A lower bound from overlapping impurity models for an 11-site piece of the triangular lattice in the Hubbard model

The sites, with one orbital each, lie on a triangular grid:

   1
 2   3   4   5   6
           7   8
     9  10
      11

The 15 nearest-neighbour bonds are 1–2–3–4–5–6, 7–8, 9–10–11, 1–3, 4–7, 5–7, 5–8, 6–8, 7–10 and 9–11. The Hamiltonian is H = −t Σ hᵢⱼ + U Σ nᵢ↑nᵢ↓, where hᵢⱼ = Σσ (c†ᵢσ cⱼσ + h.c.) hops along a bond. Here t = 1 and U = 6, so energies are in units of t.

We bound E₀, the lowest energy of this finite lattice model with six electrons, by writing H as small impurity models plus free electrons.

Bounds are rounded outwards (lower ones down, upper ones up). Gaps and their percentages come from the printed numbers.

The one-electron levels are −3.112, −2.127, −2, −0.688, 0.122, 1 (four times), 1.735 and 2.071, so six free electrons close a shell below a gap of 1.312. The best determinant found, which breaks spin symmetry with |n↑ − n↓| up to 0.52, gives −9.609 and a Lanczos vector of spin 0 over 27,225 determinants gives E₀ ≤ −11.539. The difference, 1.930, serves as the correlation energy.

Let P be the spin-summed density matrix of free electrons at a temperature τ. For τ = 1, the best of seven tried for single sites, the chemical potential is −1.46 and the occupations, each rounded from its full value, are 1.68, 1.32, 1.26, 0.63, 0.34, 0.16 (×4), 0.08 and 0.06. In P, site i is tied to just one other orbital, its bath fᵢ ∝ Σ Pᵢⱼcⱼ over j ≠ i. Since 6n↑n↓ = 3(n − 1)² + 3(n − 1), we take from H, for each site, the two-orbital piece 3(nᵢ − 1)² − vΣσ(c†ᵢσfᵢσ + h.c.) + a(nᵢ − 1) + b(Σσ f†ᵢσfᵢσ − 1), with fᵢ normalized. What remains has no interaction, and the lowest energies of all the parts add up to a lower bound, although the fᵢ overlap. A piece's lowest energy is taken over all electron numbers. Below, fᵢ is row i of 100P, rounded and without its smallest entries, for the first of the equivalent sites; v, a and b are tuned; and the slack is the piece's mean in the symmetry-averaged trial state less its bound.

sites | fᵢ ∝ | v | a | b | energy ≥ | slack
1, 2 | 36c₂ + 36c₃ + 6c₄ | 0.86 | 3.57 | 0.45 | −1.3756 | 0.051
3 | 36c₁ + 36c₂ + 28c₄ + 4c₅ + 4c₇ − 2c₆ − 2c₈ | 0.95 | 3.28 | 0.51 | −1.3763 | 0.066
4 | 32c₇ + 31c₅ + 28c₃ + 9c₈ + 6c₁ + 6c₂ + 4c₁₀ + 3c₆ | 0.69 | 3.42 | 0.35 | −1.0780 | 0.058
5 | 37c₈ + 36c₇ + 32c₆ + 31c₄ + 4c₃ + 4c₁₀ − 2c₉ − 2c₁₁ | 1.16 | 3.4 | 0.41 | −1.8174 | 0.073
6 | 33c₈ + 32c₅ + 9c₇ + 3c₄ − 2c₃ − 2c₁₀ | 0.53 | 3.44 | 0.26 | −0.8876 | 0.058
7 | 36c₅ + 32c₄ + 31c₈ + 26c₁₀ + 9c₆ + 5c₉ + 5c₁₁ + 4c₃ | 0.82 | 3.29 | 0.45 | −1.1939 | 0.064
8 | 37c₅ + 33c₆ + 31c₇ + 9c₄ + 4c₁₀ − 2c₃ | 0.79 | 3.41 | 0.41 | −1.2072 | 0.069
9, 11 | 36c₁₀ + 36c₁₁ + 5c₇ − 2c₅ | 0.86 | 3.56 | 0.45 | −1.3709 | 0.065
10 | 36c₉ + 36c₁₁ + 26c₇ + 4c₄ + 4c₅ + 4c₈ − 2c₆ | 0.93 | 3.29 | 0.52 | −1.3430 | 0.080

The 11 pieces add up to at least −14.3964. H's one-body matrix less theirs has eigenvalues e = −4.747, −4.035, −4.000, −3.998, −3.993, −3.992, −3.926, −3.813, −3.654, −3.334 and −3.008, and the remainder is Σ e(n − 1) over those orbitals, plus (U/2)(6 − 11) = −15. With 6 electrons Σ e(n − 1) is at least 16.936, so E₀ ≥ −15 + 16.936 − 14.3964 = −12.4604. The 11 pieces' slacks add up to 0.700, which is 76% of the 0.9214 between this and the upper bound. The pieces take so much hopping that the gap at the Fermi level shrinks from 1.312 to almost nothing in the remainder.

With P unrounded, τ sets how far the baths reach. A piece can also be a bond with its baths (orthogonalized to it and each other), any one-body terms and tuned shares of U. Each bound is found and verified in about 0.2 s for sites and 1.8 s for bonds, and gaps are shares of the correlation energy.

τ | neighbours' share of Σ Pᵢⱼ², i ≠ j | E₀ ≥ from 11 sites | gap | E₀ ≥ from 15 bonds | gap
0.1 | 88% | −12.577 | 54% | −11.909 | 19%
0.2 | 89% | −12.540 | 52% | −11.906 | 19%
0.3 | 91% | −12.494 | 49% | −11.912 | 19%
0.5 | 95% | −12.414 | 45% | −11.930 | 20%
0.7 | 96% | −12.382 | 44% | −11.922 | 20%
1 | 98% | −12.368 | 43% | −11.917 | 20%
2 | 99% | −12.405 | 45% | −11.933 | 20%

Without baths, the bounds and gaps are −14.480 (152%) for sites, −13.758 (115%) for bonds, −12.464 (48%) for triples and −12.040 (26%) for connected sets of four. At best, −11.906 ≤ E₀ ≤ −11.539. At other U, the best of those temperatures give:

U | best determinant | E₀ ≤ | τ | E₀ ≥ from sites | gap | τ | E₀ ≥ from bonds | gap
0.5 | −14.0478 | −14.0693 | 0.1 | −14.0838 | 67% | 0.1 | −14.0740 | 22%
1 | −13.6179 | −13.7011 | 0.1 | −13.7571 | 67% | 0.1 | −13.7177 | 20%
2 | −12.763 | −13.074 | 0.2 | −13.274 | 64% | 0.1 | −13.136 | 20%
4 | −11.068 | −12.157 | 0.7 | −12.701 | 50% | 0.2 | −12.361 | 19%
8 | −8.637 | −11.105 | 1 | −12.153 | 42% | 1 | −11.611 | 21%